Foreseeing from small pieces where a 2-RDM bound needs help: one C≡N bond and two lone pairs of cyanamide

Cyanamide (CH₂N₂, SMILES NC#N, with its heavy atoms numbered from the left). Its heavy atoms lie in the xy plane. Bond lengths in Å: C–N3 1.15. We keep 10 electrons in 8 localized RHF/6-31G orbitals, and freeze the other 12. Filled in the mean field: 1 = σ(C–N3), 2 = sp(N3), 3 = sp(N1), 4 = π(C–N3), 5 = πz(C–N3). Empty: 6 = πz*(C–N3), 7 = π*(C–N3), 8 = σ*(C–N3).

H = Σ h_pq E_pq + ½ Σ (pq|rs)(E_pq E_rs − δ_qr E_ps), where E_pq = a_p†a_q + b_p†b_q, and a and b annihilate up and down electrons. Our bounds are for this finite model, defined by these rounded integrals, with h_pq = h_qp, (pq|rs) = (qp|rs) = (rs|pq) and all others zero. Repulsion integrals under 12 were replaced by their mean field. All energies are in millihartree.
h11 = −5831, h22 = −4616, h33 = −3153, h44 = −4566, h55 = −4493, h66 = −4243, h77 = −4090, h88 = −4048, h12 = −78, h13 = 1, h18 = 349, h23 = −2, h24 = −1, h28 = 156, h34 = −29, h37 = −344, h47 = 306, h56 = 346
(11|11) = 851, (11|22) = 507, (11|33) = 272, (11|44) = 598, (11|55) = 590, (11|66) = 588, (11|77) = 567, (11|88) = 768, (22|22) = 762, (22|33) = 195, (22|44) = 505, (22|55) = 473, (22|66) = 512, (22|77) = 467, (22|88) = 536, (33|33) = 649, (33|44) = 261, (33|55) = 269, (33|66) = 291, (33|77) = 335, (33|88) = 278, (44|44) = 536, (44|55) = 483, (44|66) = 497, (44|77) = 514, (44|88) = 579, (55|55) = 519, (55|66) = 529, (55|77) = 476, (55|88) = 570, (66|66) = 563, (66|77) = 503, (66|88) = 592, (77|77) = 535, (77|88) = 571, (88|88) = 748
(12|12) = 18, (14|14) = 82, (15|15) = 81, (16|16) = 32, (17|17) = 31, (18|18) = 154, (24|24) = 49, (25|25) = 41, (26|26) = 61, (27|27) = 50, (28|28) = 36, (37|37) = 48, (45|45) = 21, (46|46) = 16, (47|47) = 148, (48|48) = 35, (56|56) = 159, (57|57) = 15, (58|58) = 35, (67|67) = 21, (68|68) = 50, (78|78) = 48
(11|12) = −37, (11|18) = −51, (11|28) = −56, (11|37) = 68, (11|47) = −27, (11|56) = −31, (22|12) = 25, (22|18) = −114, (22|28) = 56, (22|34) = −36, (22|37) = 62, (22|47) = −166, (22|56) = −170, (33|12) = −13, (33|18) = 31, (33|28) = −21, (33|34) = 14, (33|37) = −103, (33|47) = 61, (33|56) = 61, (44|18) = −43, (44|28) = −27, (44|37) = 61, (44|47) = −48, (44|56) = −44, (55|18) = −23, (55|28) = −32, (55|37) = 50, (55|47) = −20, (55|56) = −23, (66|18) = −30, (66|28) = −27, (66|37) = 50, (66|47) = −26, (66|56) = −29, (77|28) = −32, (77|37) = 45, (88|12) = −28, (88|18) = −54, (88|28) = −40, (88|37) = 68, (88|47) = −32, (88|56) = −34
(12|18) = −29, (12|47) = −34, (12|56) = −35, (14|24) = 27, (14|27) = −39, (14|78) = 57, (15|25) = 21, (15|26) = −41, (15|68) = 58, (16|25) = −22, (16|26) = 16, (16|58) = 32, (17|24) = −20, (17|48) = 31, (18|28) = −26, (18|34) = 25, (18|47) = 115, (18|56) = 119, (24|27) = −46, (24|48) = −16, (24|78) = 13, (25|26) = −46, (25|58) = −15, (25|68) = 12, (26|68) = −28, (27|78) = −25, (28|47) = −29, (28|56) = −29, (34|47) = 35, (34|56) = 29, (45|67) = 19, (46|57) = 15, (47|56) = 123

We want to raise a lower bound on the energy E of the lowest singlet. In a large molecule, trying every condition would be too slow. Can small pieces of it, as in the method of increments, tell us which to add? The variational 2-RDM (two-electron reduced density matrix) lower bound, or bootstrap, is a semidefinite program. Its unknowns are the one- and two-body moments (expectation values), and it minimizes ⟨H⟩ under conditions that the true state meets. The moments that it finds, the minimizer, need not be those of any state. They can be taken real, and averaged over spin rotations and the changes of orbitals' signs that leave H unchanged. We start with the sum rules ⟨N⟩ = 10, ⟨E_pq N⟩ = 10⟨E_pq⟩ and ⟨S²⟩ = 0, and with ⟨O†O⟩ ≥ 0 for every O that removes two electrons (the P condition), adds two (Q) or moves one (G). At each step we try several further conditions, and keep the cheapest that gains at least half as much as the best.

For orbital 1, say, α1 = a1†a1, β1 = b1†b1, α1′ = 1 − α1, n1 = E11, m1 = 2 − n1, S1 is its spin, and z1, s1 and d1 project on zero, single and double occupation. A configuration lists the number of electrons in each orbital. The upper bound comes from a truncated configuration-interaction (CI) trial state, here multireference CISD (up to two electrons moved from 22222000 or 22211110), at −26085.583. Its main configurations, with their weights rounded down, are 22222000 93.5%, 22211110 1.8%, 22220200 1.4%, 22202020 1.2%, 12221101 0.42%, 12212011 0.39%. We build several such states with the help of full CI, which is affordable here, and pick one with a small error. Full CI also guides the search, by showing how much is left to gain. Numbers are computed in floating point unless they are called proved. Proved bounds are rounded outwards. Unproved energies and gains can be off by 1 in their last digit, as we round them so that they add up. Working uses the printed numbers, an expectation value given without working uses the unrounded moments, and a 0 may be a small number rounded.

We group each empty orbital with the filled one with which it has the largest exchange integral (pq|pq), which gives {1,8}, {2}, {3}, {4,7} and {5,6}. A piece is a few of these groups, with the other orbitals frozen at their mean-field occupations. P, Q and G are exact for two electrons or two holes, so the error starts with pairs of groups. We compare them with the lowest singlet of each such piece that has two to four empty orbitals.
piece | filled orbitals | largest integral that excites both | gap
{1,4,7,8} | σ(C–N3) and π(C–N3) | (18|47) = 115 | 0.667
{1,5,6,8} | σ(C–N3) and πz(C–N3) | (18|56) = 119 | 0.733
{4,5,6,7} | π(C–N3) and πz(C–N3) | (47|56) = 123 | 2.259
If these errors simply added, the whole bound's would be 3.659.

Step 1. P, Q and G give −26093.255, which leaves a gap of 7.672. We show a few of the moments, rounded, in units of 10⁻⁴. We mostly pick ones that differ a lot from the trial state's, or that a test below depends on.
moment | meaning | trial state | minimizer
n7 | electrons in π*(C–N3) | 576 | 669
z2 | sp(N3) empty | 28 | 45
m1n8 | holes in σ(C–N3) times electrons in σ*(C–N3) | 150 | 208
n6n7 | electrons in πz*(C–N3) times electrons in π*(C–N3) | 247 | 402
S1·S2 | spin correlation of σ(C–N3) and sp(N3) | −2 | −12
E87² | a pair from π*(C–N3) to σ*(C–N3) | 47 | 89
E74E65 | electrons from π(C–N3) to π*(C–N3) and from πz(C–N3) to πz*(C–N3) | −2609 | −2837
Against the trial state, the minimizer changes the terms of H that move no electrons by +12.94. Among the others, it saves most on moving two electrons from π(C–N3) and πz(C–N3) to πz*(C–N3) and π*(C–N3) (−5.89), then a pair from σ(C–N3) to σ*(C–N3) (−2.85), then two electrons from σ(C–N3) and πz(C–N3) to πz*(C–N3) and σ*(C–N3) (−1.82).
With K = n6 + n7 + n8 electrons excited, ⟨K(K − 1)⟩/⟨K⟩ would be 1 for double excitations alone. It is 1.10 in the trial state and 1.44 in the minimizer, whose excitations come in larger bunches.

To find the numbered tests, we scan thousands of simple inequalities at the minimizer, and pick a few that it breaks, favouring short ones with a large estimated gain.

Erdahl's T1 condition is ⟨O†O + OO†⟩ ≥ 0 for any sum O of products of three annihilators. The three-body terms cancel.
(1) This tests the amplitude for moving a pair from π*(C–N3) to σ*(C–N3) with the T1 operators u = a1a8b8, v = a1a7b7 and w = a2a8b8, writing (u,v) for ⟨u†v + vu†⟩.
(u,u) = ⟨α1α8β8 + α1′α8′β8′⟩ = ⟨α1′ − α1′α8 − α1′β8 + α8β8⟩ = 72 − 65 − 39 + 34 = 2
(v,v) = ⟨α1α7β7 + α1′α7′β7′⟩ = ⟨α1′ − α1′α7 − α1′β7 + α7β7⟩ = 72 − 28 − 41 + 207 = 210
(w,w) = ⟨α2α8β8 + α2′α8′β8′⟩ = ⟨α2′ − α2′α8 − α2′β8 + α8β8⟩ = 50 − 19 − 21 + 34 = 44
(u,v) = ⟨a8†b8†b7a7⟩ = 45
(u,w) = ⟨−a2†a1 + a2†a1α8 + a2†a1β8⟩ = −22 + 23 + 11 = 12
(v,w) = 0
For O = 5u − v − w, (O,O) = 25(2) + 210 + 44 − 10(45) − 10(12) + 2(0) = −266, which is impossible. The trial state gives 159.

(2) X = α1′ + α2′ − β2′ takes integer values, so X(X − 1) ≥ 0.
⟨½X(X − 1)⟩ = ⟨β2′ + α1′α2′ − α1′β2′ − α2′β2′⟩ = 50 + 15 − 23 − 45 = −3, which is impossible. The trial state gives 5.2.

T2 is like T1, but for products of a creator followed by two annihilators. Braces limit O to some orbitals. Doublet or quartet limits O to that spin. We can ask that a few orbitals have a positive reduced density matrix, with only the electron numbers and spins that the other orbitals can complete. Its higher moments are new unknowns, shared with any other condition on those orbitals.
A condition's cost is its number of Lagrange multipliers: one for an equation or inequality, and r(r + 1)/2 for each spin block with r rows, which makes 6304 for P, Q and G. Its gain is the rise in the bound when we add it and solve again. Its gain in its piece is defined in the same way, for the piece made of its own orbitals, with the conditions kept so far that lie there.
condition | cost | gain in its piece | gain
T1 on {1,4,7,8} | 220 | 0.530 | 0.072
T1 on {4,5,6,7} | 220 | 0.606 | 0.004
quartet T2 on {1,5,6,8} | 300 | 0.585 | 0.001
quartet T2 on {4,5,6,7} | 300 | 0.606 | 0.053
density matrix of {1,4,7,8} | 902 | 0.667 | 0.746
density matrix of {1,5,6,8} | 902 | 0.733 | 0.494
We keep the density matrix of {1,4,7,8}, and the gap falls to 6.926.

Step 2.
moment | meaning | trial state | minimizer
d7 | π*(C–N3) doubly occupied | 162 | 215
n7 | electrons in π*(C–N3) | 576 | 666
m4n7 | holes in π(C–N3) times electrons in π*(C–N3) | 804 | 972
E74² | a pair from π(C–N3) to π*(C–N3) | −2251 | −2455
E74E65 | electrons from π(C–N3) to π*(C–N3) and from πz(C–N3) to πz*(C–N3) | −2609 | −2733
⟨K(K − 1)⟩/⟨K⟩ is 1.36, against 1.10 in the trial state.

The negative eigenvalues of the whole T1 matrix, over spin orbitals, add up to −566 in those units, with most weight on products of the orbitals 477 (7%), 267 (7%), 148 (5%) and 128 (5%). Those of T2 add up to −4159, led by 4†26 (2%), 5†27 (2%), 4†56 (2%) and 5†47 (2%).

T2′ extends T2 by letting each of its two squares add its own single annihilators, on any of the same orbitals, to O.
condition | cost | gain in its piece | gain
quartet T2 on {1,4,7,8} | 300 | 0.000 | 0.000
quartet T2 on {1,5,6,8} | 300 | 0.585 | 0.000
density matrix of {1,5,6,8} | 902 | 0.733 | 0.359
density matrix of {4,5,6,7} | 902 | 2.259 | 0.267
T1 on {1,4,5,6,7,8} | 2695 | 0.838 | 0.116
T2′ on {1,4,7,8} | 2928 | 0.000 | 0.000
T2′ on {4,5,6,7} | 2928 | 1.627 | 0.156
We keep the density matrix of {1,5,6,8}, and the gap falls to 6.567.

Step 3. The unit is now 10⁻⁵.
moment | meaning | trial state | minimizer
d7 | π*(C–N3) doubly occupied | 1622 | 2145
n7 | electrons in π*(C–N3) | 5763 | 6576
z3 | sp(N1) empty | 74 | 130
S1·S3 | spin correlation of σ(C–N3) and sp(N1) | 0 | 46
E65² | a pair from πz(C–N3) to πz*(C–N3) | −24331 | −26197
⟨K(K − 1)⟩/⟨K⟩ is 1.34, against 1.10 in the trial state.

(3) The spin of σ(C–N3) can couple to sp(N1) only while that holds one electron, and S1·S3 is −¾ in a singlet and ¼ in a triplet. So S1·S3 ≤ ¼ s3.
⟨¼ s3 − S1·S3⟩ = ¼(83) − 46 = −25.25, which is impossible. The trial state gives 14.

From here on, if no candidate gains much, we also try T2′ on one or two pieces of three groups, which we pick by an estimate on the whole molecule.
condition | cost | gain in its piece | gain
T1 on {1,5,6,8} | 220 | 0.000 | 0.000
quartet T2 on {1,4,7,8} | 300 | 0.000 | 0.000
T1 on {3,4,5,6,7} | 875 | 0.771 | 0.032
density matrix of {4,5,6,7} | 902 | 2.259 | 0.283
quartet T2 on {1,2,5,6,8} | 1275 | 0.249 | 0.256
T2′ on {4,5,6,7} | 2928 | 1.627 | 0.165
T2′ on {1,2,4,7,8} | 10455 | 0.316 | 0.771
T2′ on {2,4,5,6,7} | 10455 | 1.955 | 0.335
We keep T2′ on {1,2,4,7,8}, and the gap falls to 5.796.

Step 4. The unit is now 10⁻⁴.
moment | meaning | trial state | minimizer
m5 | holes in πz(C–N3) | 569 | 630
n6 | electrons in πz*(C–N3) | 600 | 676
n7 | electrons in π*(C–N3) | 576 | 650
E65² | a pair from πz(C–N3) to πz*(C–N3) | −2433 | −2614
E74E65 | electrons from π(C–N3) to π*(C–N3) and from πz(C–N3) to πz*(C–N3) | −2609 | −2736
Against the trial state, the minimizer changes the terms of H that move no electrons by +11.02. Among the others, it saves most on moving two electrons from π(C–N3) and πz(C–N3) to πz*(C–N3) and π*(C–N3) (−3.33), then a pair from πz(C–N3) to πz*(C–N3) (−2.88), then a pair from π(C–N3) to π*(C–N3) (−2.32).
⟨K(K − 1)⟩/⟨K⟩ is 1.29, against 1.10 in the trial state.

The negative eigenvalues of T1 add up to −314, led by 267 (10%), 477 (8%), 367 (7%) and 566 (7%). Those of T2 add up to −2531, led by 5†27 (3%), 4†56 (2%), 4†26 (2%) and 6†56 (2%).

condition | cost | gain in its piece | gain
quartet T2 on {1,4,7,8} | 300 | 0.000 | 0.000
quartet T2 on {4,5,6,7} | 300 | 0.606 | 0.041
quartet T2 on {1,2,5,6,8} | 1275 | 0.249 | 0.048
quartet T2 on {1,3,5,6,8} | 1275 | 0.000 | 0.000
quartet T2 on {1,4,5,6,7,8} | 4095 | 0.408 | 0.485
T2′ on {2,4,5,6,7} | 10455 | 1.955 | 0.256
T2′ on {1,4,5,6,7,8} | 30201 | 1.818 | 1.480
We keep T2′ on {1,4,5,6,7,8}, and the gap falls to 4.316.

In one more step we solve with 9 conditions, but the one that we would keep narrows the gap by only 6%. We stop without it.

At none of the four steps did a condition with the largest gain in its piece also gain most in the whole. These four additions cost 42460. Leaving out each addition in turn would lose 0.000, 0.012, 0.653 and 1.480. So the density matrix of {1,4,7,8} could now be dropped. For comparison, P, Q and G would leave 5.462 with all of T1 at a cost of 15792, or 1.708 with all of T2′ at a cost of 164856.

For the conditions that we kept, the Lagrange multipliers write H as a constant plus terms with nonnegative expectation values (a sum-of-squares certificate, too long to print). Rounding them and the trial state, checking in exact arithmetic and rounding the result outwards proves −26089.900 ≤ E ≤ −26085.582.
Evaluating the certificate in the trial state shows where the remaining gap is, rounded so as to add up: 0.198 in P, 0.538 in Q, 1.734 in G, 0.001 in the density matrix of {1,4,7,8}, 0.076 in the density matrix of {1,5,6,8}, 0.362 in T2′ on {1,2,4,7,8} and 1.407 in T2′ on {1,4,5,6,7,8}. Full CI gives −26086.631, so 1.048 of the gap is the trial state's own error.